Two-sided Dirac bounds for an inner electron in a screened W atom

In the continuum in three dimensions (ħ = c = 1, unit mass), the radial Dirac equations are G′ + κG/r = (1 + E − V)F and F′ − κF/r = (1 − E + V)G, with V = −0.54e^(−0.035r)/r. This is a rounded one-electron model for Z = 74, with mc² taken as 511 keV. The less singular solution is taken at r = 0. Bound the lowest level above −1 for κ = −3 (3d5/2) and κ = 2 (3d3/2). Errors are relative to the binding energy 1 − E.

Bounds are rounded outwards (lower ones down, upper ones up). Errors come from the printed numbers.

Eliminating F shows that Q = ∫[(G′ + κG/r)²/(1 + E − V) + (1 − E + V)G²] dr vanishes on an eigenfunction. Its denominator is positive for E > −1, as V ≤ 0. Completing the square with any guess y(r) for −F/G gives Q ≥ ∫(1 + y²)(L − E)G² dr, where L = V + (1 − y² + y′ − 2κy/r)/(1 + y²). So E ≥ inf L. Since Q falls as E rises, any G with Q < 0 at a trial energy under 1 puts a level below it (Talman's minimax). Averages are taken in G². From a simple start, and with coefficients from convex optimization, each step adds the term that does best and can be rounded and proved in interval arithmetic, with near ties going to the shorter formula. A few of the others, picked by rank, are compared with it, using unrounded and uncertified optima. The tables give L at a few radii, the lower bound's error, and the time to round and prove it. Errors are measured from the middle of a validated node count's interval.

Take κ = −3 (3d5/2). As V ≥ −0.54/r, E ≥ √(1 − (0.54/3)²) ≥ 0.9836 (488%).
1. With y = 0.0108 + 8.003/(100 + r), y′ + 6y/r = 0.0648/r + 40.015(120 + r)/(r(100 + r)²) and L ≥ 0.9972089, tightest at r ≈ 10 and 28.
2. Adding r/√(2500 + r²) removes 87% of the error. That gain would be 49% as large with r e^(−0.01r) and 2.7% with r/(400 + r²). With y = 0.023 + 6.7742/(100 + r) − 0.00525r/√(2500 + r²), y′ + 6y/r = 0.138/r + 33.871(120 + r)/(r(100 + r)²) − 0.0105(8750 + 3r²)/(2500 + r²)^(3/2) and L ≥ 0.99721136, tightest at r ≈ 16 and 34.
A node count gives 0.997211712 < E < 0.997211713.
step | L(7) | L(14) | L(22) | L(33) | L(50) | error | time
1 | 0.9972128 | 0.9972101 | 0.9972099 | 0.9972100 | 0.9972383 | 0.10% | 0.1 s
2 | 0.99721208 | 0.99721139 | 0.99721146 | 0.99721137 | 0.99721534 | 0.013% | 0.2 s
G = r³ e^(−0.15r) has ⟨V⟩ ≈ −0.01392587 and ⟨0.15²/(1.997262 − V)⟩ ≈ 0.01118773, whose sum is below −0.002738, so E ≤ 0.997262 (1.8%). G = r^2.65 e^(−0.135r) has ⟨V⟩ ≈ −0.014418512 and ⟨(0.35/r + 0.135)²/(1.9972216 − V)⟩ ≈ 0.011640053, whose sum is below −0.0027784, so E ≤ 0.9972216 (0.35%). The Schrödinger equation gives about 0.9972849, rest mass included, which these bounds exclude even without the node count.

Take κ = 2 (3d3/2).
1. With y = 0.05 − 2/(1 + r), y′ − 4y/r = −0.2/r + 2(4 + 5r)/(r(1 + r)²) and L ≥ 0.99499, tightest at r ≈ 13 and ∞.
2. Adding 1/(50 + r) removes 96% of the error. That gain would be 99% as large with r/(20 + r). With y = 0.024 − 2.83/(1 + r) + 4.65/(50 + r), y′ − 4y/r = −0.096/r + 2.83(4 + 5r)/(r(1 + r)²) − 23.25(40 + r)/(r(50 + r)²) and L ≥ 0.996963, tightest at r ≈ 10 and 25.
3. Adding r/√(1 + r²) removes 86% of the error. That gain would be 92% as large with r/(25 + r²). With y = −1.8 − 2.667/(1 + r) + 3.73/(50 + r) + 1.83094r/√(1 + r²), y′ − 4y/r = 7.2/r + 2.667(4 + 5r)/(r(1 + r)²) − 18.65(40 + r)/(r(50 + r)²) − 1.83094(3 + 4r²)/(1 + r²)^(3/2) and L ≥ 0.997036, tightest at r ≈ 22.
A node count gives 0.99704810 < E < 0.99704811.
step | L(7) | L(13) | L(21) | L(33) | L(50) | error | time
1 | 1.00264 | 0.99499 | 0.99623 | 0.99749 | 0.99780 | 70% | 0.1 s
2 | 0.997478 | 0.996991 | 0.996972 | 0.996986 | 0.997095 | 2.9% | 0.2 s
3 | 0.997061 | 0.997050 | 0.997036 | 0.997050 | 0.997059 | 0.41% | 0.5 s
G = r³ e^(−0.16r) has ⟨V⟩ ≈ −0.01544978 and ⟨(5/r − 0.16)²/(1.997108 − V)⟩ ≈ 0.01255743, whose sum is below −0.002892, so E ≤ 0.997108 (2.0%). G = r^2.57 e^(−0.135r) has ⟨V⟩ ≈ −0.015160132 and ⟨(4.57/r − 0.135)²/(1.9970559 − V)⟩ ≈ 0.012216026, whose sum is below −0.0029441, so E ≤ 0.9970559 (0.26%).

Without the node counts, the best bounds above put E(2) − E(−3) between −0.095 and −0.079 keV, which fixes the sign of this spin–orbit splitting.